Diamagnetism and the Landau bound combined

(a) A particle in the plane has H = Π² + V, where Π = p − A and ħ = 2m = 1. The field curl A is B = 2r² + 4, and V = r²/2 + 4r. Enclose its lowest energy E₀ over all angular momenta.
(b) As in (a), with V = r² + 4r.
(c) As in (a), with V = 2r² + 4r.

Bounds are rounded outwards (lower ones down, upper ones up). Gaps and percentages come from the rounded numbers as printed.

(a) As [Π₁, Π₂] = iB, Π² − B is a square. By the diamagnetic inequality also Π² ≥ div W − W² for any radial field W, with div W = W′ + W/r. Mixing them in shares θ and 1 − θ gives H ≥ U = V + θB + (1 − θ)(div W − W²).

θ = 1 has U = 5r²/2 + 4r + 4, and so E₀ ≥ 4.

θ = 0 with W = r/2 + 1 has
  U = r²/2 + 4r + (−r²/4 − r + 1/r) = r²/4 + 3r + 1/r
  r(U − 7/2) = r³/4 + 3r² − 7r/2 + 1 = (r − 1/2)²(r/4 + 79/32) + (25/32)(r − 7/10)² ≥ 0
so E₀ ≥ 7/2 = 3.5.

θ = 3/4 with W = 5r/2 + 1 has
  U = r²/2 + 4r + (3/4)(2r² + 4) + (1/4)(−25r²/4 − 5r + 4 + 1/r) = 7r²/16 + 11r/4 + 4 + 1/(4r)
  r(U − 45/8) = 7r³/16 + 11r²/4 − 13r/8 + 1/4 = (169/64)(r − 4/13)² + 7r³/16 + 7r²/64 ≥ 0
so E₀ ≥ 45/8 = 5.625.

Upper bound. Take A azimuthal, of size r³/2 + 2r. Radial states see the potential r⁶/4 + 2r⁴ + 9r²/2 + 4r. The state ψ = e^(−a²r²/2) has ⟨rⁿ⁺²⟩/⟨rⁿ⟩ = (n + 2)/(2a²) and ⟨r⟩ = √π/(2a), and kinetic energy a². So ⟨H⟩ = a² + 3/(2a⁶) + 4/a⁴ + 9/(2a²) + 2√π/a, which has a minimum near a = 1.80, and a = 7/4 gives E₀ ≤ 49/16 + 6144/117649 + 1024/2401 + 72/49 + 8√π/7 < 7.037.

So 5.625 ≤ E₀ ≤ 7.037, a gap of 29% of ⟨Π²⟩ (4.90). Numerically (uncertified) E₀ ≈ 7.0204. On the same scale the lower bounds 4.000, 3.500 and 5.625 miss it by 62%, 72% and 28%, and the upper by 0.34%.

(b) θ = 1 has U = 3r² + 4r + 4, and so E₀ ≥ 4.

θ = 0 with W = r + 1/2 has
  U = r² + 4r + (−r² − r + 7/4 + 1/(2r)) = 3r + 7/4 + 1/(2r)
  r(U − 33/8) = 3r² − 19r/8 + 1/2 = 3(r − 19/48)² + 23/768 ≥ 0
so E₀ ≥ 33/8 > 4.12.

θ = 3/4 with W = 3r + 1 has
  U = r² + 4r + (3/4)(2r² + 4) + (1/4)(−9r² − 6r + 5 + 1/r) = r²/4 + 5r/2 + 17/4 + 1/(4r)
  r(U − 35/6) = r³/4 + 5r²/2 − 19r/12 + 1/4 = (r − 1/3)²(r/4 + 23/12) + (3/4)(r − 2/9)² ≥ 0
so E₀ ≥ 35/6 > 5.83.

Upper bound. Take A azimuthal, of size r³/2 + 2r. Radial states see the potential r⁶/4 + 2r⁴ + 5r² + 4r. The state ψ = e^(−a²r²/2) has ⟨rⁿ⁺²⟩/⟨rⁿ⟩ = (n + 2)/(2a²) and ⟨r⟩ = √π/(2a), and kinetic energy a². So ⟨H⟩ = a² + 3/(2a⁶) + 4/a⁴ + 5/a² + 2√π/a, which has a minimum near a = 1.82, and a = 7/4 gives E₀ ≤ 49/16 + 6144/117649 + 1024/2401 + 80/49 + 8√π/7 < 7.20.

So 5.83 ≤ E₀ ≤ 7.20, a gap of 28% of ⟨Π²⟩ (4.92). Numerically (uncertified) E₀ ≈ 7.173. On the same scale the lower bounds 4.00, 4.12 and 5.83 miss it by 64%, 62% and 27%, and the upper by 0.55%.

(c) θ = 1 has U = 4r² + 4r + 4, and so E₀ ≥ 4.

θ = 0 with W = 4r/3 + 2/3 has
  U = 2r² + 4r + (−16r²/9 − 16r/9 + 20/9 + 2/(3r)) = 2r²/9 + 20r/9 + 20/9 + 2/(3r)
  r(U − 14/3) = 2r³/9 + 20r²/9 − 22r/9 + 2/3 = (r − 1/2)²(2r/9 + 29/12) + (1/36)(r − 3/2)² ≥ 0
so E₀ ≥ 14/3 > 4.666.

θ = 2/3 with W = 3r + 1 has
  U = 2r² + 4r + (2/3)(2r² + 4) + (1/3)(−9r² − 6r + 5 + 1/r) = r²/3 + 2r + 13/3 + 1/(3r)
  r(U − 6) = r³/3 + 2r² − 5r/3 + 1/3 = (r − 1/3)²(r/3 + 11/9) + (r − 4/9)² ≥ 0
so E₀ ≥ 6.

Upper bound. Take A azimuthal, of size r³/2 + 2r. Radial states see the potential r⁶/4 + 2r⁴ + 6r² + 4r. The state ψ = e^(−a²r²/2) has ⟨rⁿ⁺²⟩/⟨rⁿ⟩ = (n + 2)/(2a²) and ⟨r⟩ = √π/(2a), and kinetic energy a². So ⟨H⟩ = a² + 3/(2a⁶) + 4/a⁴ + 6/a² + 2√π/a, which has a minimum near a = 1.86, and a = 9/5 gives E₀ ≤ 81/25 + 15625/354294 + 2500/6561 + 50/27 + 10√π/9 < 7.487.

So 6.000 ≤ E₀ ≤ 7.487, a gap of 30% of ⟨Π²⟩ (4.98). Numerically (uncertified) E₀ ≈ 7.4683. On the same scale the lower bounds 4.000, 4.666 and 6.000 miss it by 70%, 56% and 29%, and the upper by 0.38%.